Two-sided bounds on the ionization energies of germylene

Germylene, GeH₂, lies in the yz plane, with z pointing from Ge along the bisector of its two equal bonds. It has Ge–H = 1.60 Å and ∠HGeH = 91°. Ĥ is the Coulomb Hamiltonian of 6 electrons (28 more are frozen) in 6 orbitals: 8a₁² 4b₂² 9a₁² of Hartree–Fock (RHF) in cc-pVDZ, and the 3 virtual combinations closest to the STO-3G space. Its rounded integrals define a finite-basis problem, not the continuum one. Energies are in eV, with totals counted from E(RHF) = −2076.444 Eh. The Fock levels are 8a₁ −18.32 (67% on Ge), 4b₂ −11.85 (62% on H), 9a₁ −9.17 (79% on Ge), 4b₁ 2.56 (100% on Ge), 5b₂ 9.45 (62% on Ge) and 10a₁ 12.13 (54% on Ge). Percentages are uncertified weights of orbitals on sets of like atoms and, below, of vectors in excitations i → a of the RHF determinant (only the largest are listed).

ψ is the lowest of 56 ¹A₁ states (in C₂v). Bound the vertical ionization energies I₁ ≤ I₂ ≤ …, counted within each symmetry, to ²A₁ and ²B₂ states of GeH₂⁺ in the same orbitals, with trial spaces of up to n + 1 holes and n particles (1h, 2h1p, …) and sharp floors under higher levels. Bounds are rounded outwards. Widths are taken from the printed bounds; other table entries, intermediate steps and diagnostics use unrounded values.

As exceptions, the intervals for I + ε and comparisons between bounds come from the printed numbers. In the tables, the Ritz value θ₁ is an upper bound, and so is rounded up.

A converged Temple bound fixes ψ's energy at −1.1024. Counted from there, Ritz values θ_j are upper bounds on I_j. Let W be the Gram matrix of their residuals, with W₁₁ = σ₁². Let β_m be level m + 1, rounded down after an untimed diagonalization and proved by a Cholesky factorization, so that I_(m+1) ≥ β_m. If θ_m < β_m, the eigenvalues of the m×m matrix θ_j δ_jk − W_jk/√((β_m − θ_j)(β_m − θ_k)) are lower bounds on I₁ to I_m (Lehmann; Temple for m = 1).

²A₁ has 59 states, beginning with 95% 9a₁ hole, 68% 8a₁ hole, 35% 9a₁² → 10a₁ and 42% 4b₂ 9a₁ → 5b₂, and β₁ = 16.69, β₂ = 20.48 and β₃ = 22.58. The bare 9a₁ hole has θ = 9.170 + 1.102, and 32% of its variance is from 2h1p terms; its largest part is 12% 4b₂² 9a₁ → 5b₂². At 2h1p, θ₁ = 9.782, θ₂ = 17.495, W₁₁ = 21.52, W₂₂ = 18.16 and |W₁₂| = 0.09143. Temple gives I₁ ≥ 9.782 − 21.52/(16.69 − 9.782) ≈ 6.66. For m = 2 the diagonal is 9.782 − 21.52/10.698 = 7.77 and 17.495 − 18.16/2.985 = 11.41, and the coupling 0.09143/√(10.698×2.985) = 0.0162, so I₁ ≥ 7.76 and I₂ ≥ 11.41.
space | size | ms | θ₁ | σ₁ | I₁ ≥ (m = 1) | I₁ ≥ (m = 2) | I₁ ≥ (m = 3) | I₂ without β₁
1h | 2 | 0.6 | 10.28 | 5.60 | 5.38 | −9.04 | – | [7.19, 19.43]
2h1p | 11 | 0.6 | 9.79 | 4.64 | 6.66 | 7.76 | −7.62 | [11.41, 17.50]
3h2p | 32 | 0.6 | 9.07 | 1.18 | 8.88 | 8.94 | 8.96 | [15.38, 16.88]
4h3p | 50 | 0.9 | 9.045 | 0.728 | 8.975 | 8.998 | 9.005 | [16.60, 16.72]
5h4p | 58 | 1 | 9.0350 | 0.0838 | 9.0340 | 9.0343 | 9.0344 | [16.6897, 16.6990]
At 4h3p, m = 3 is 1.8 times as tight as Temple. At 2h1p, m = 3 is 5.6 times looser than Temple.

²B₂ has 56 states, beginning with 91% 4b₂ hole, 58% 9a₁² → 5b₂, 75% 4b₂ 9a₁² → 4b₁² and 42% 4b₂² → 5b₂, and β₁ = 19.03, β₂ = 20.06 and β₃ = 23.59. The bare 4b₂ hole has θ = 11.849 + 1.102, and 41% of its variance is from 2h1p terms; its largest part is 15% 8a₁ 9a₁ → 5b₂. At 2h1p, Temple gives I₁ ≥ 12.178 − 4.471²/(19.03 − 12.178) ≈ 9.26.
space | size | ms | θ₁ | σ₁ | I₁ ≥ (m = 1) | I₁ ≥ (m = 2) | I₁ ≥ (m = 3)
1h | 1 | 0.4 | 12.96 | 5.62 | 7.76 | – | –
2h1p | 10 | 0.6 | 12.18 | 4.47 | 9.26 | – | –
3h2p | 30 | 0.7 | 11.44 | 1.49 | 11.14 | 0.64 | 11.22
4h3p | 48 | 0.9 | 11.390 | 0.810 | 11.304 | 11.309 | 11.330
5h4p | 55 | 1 | 11.3765 | 0.144 | 11.3737 | 11.3740 | 11.3747
At 5h4p, m = 3 is 1.6 times as tight as Temple. At 3h2p, m = 2 is 36 times looser than Temple.

The best bounds, including those from β, compare with Koopmans' theorem (ε is the Fock level, as rounded) as follows, for the distinct tabulated levels enclosed to within 2 eV:
state | largest part | I | width/I | Koopmans' −ε | I + ε
1 ²A₁ | 95% 9a₁ hole | [9.0344, 9.0350] | 0.0066% | 9.17 | [−0.1356, −0.1350]
1 ²B₂ | 91% 4b₂ hole | [11.3747, 11.3765] | 0.016% | 11.85 | [−0.4753, −0.4735]
2 ²A₁ | 68% 8a₁ hole | [16.69, 16.6990] | 0.054% | 18.32 | [−1.6300, −1.6210]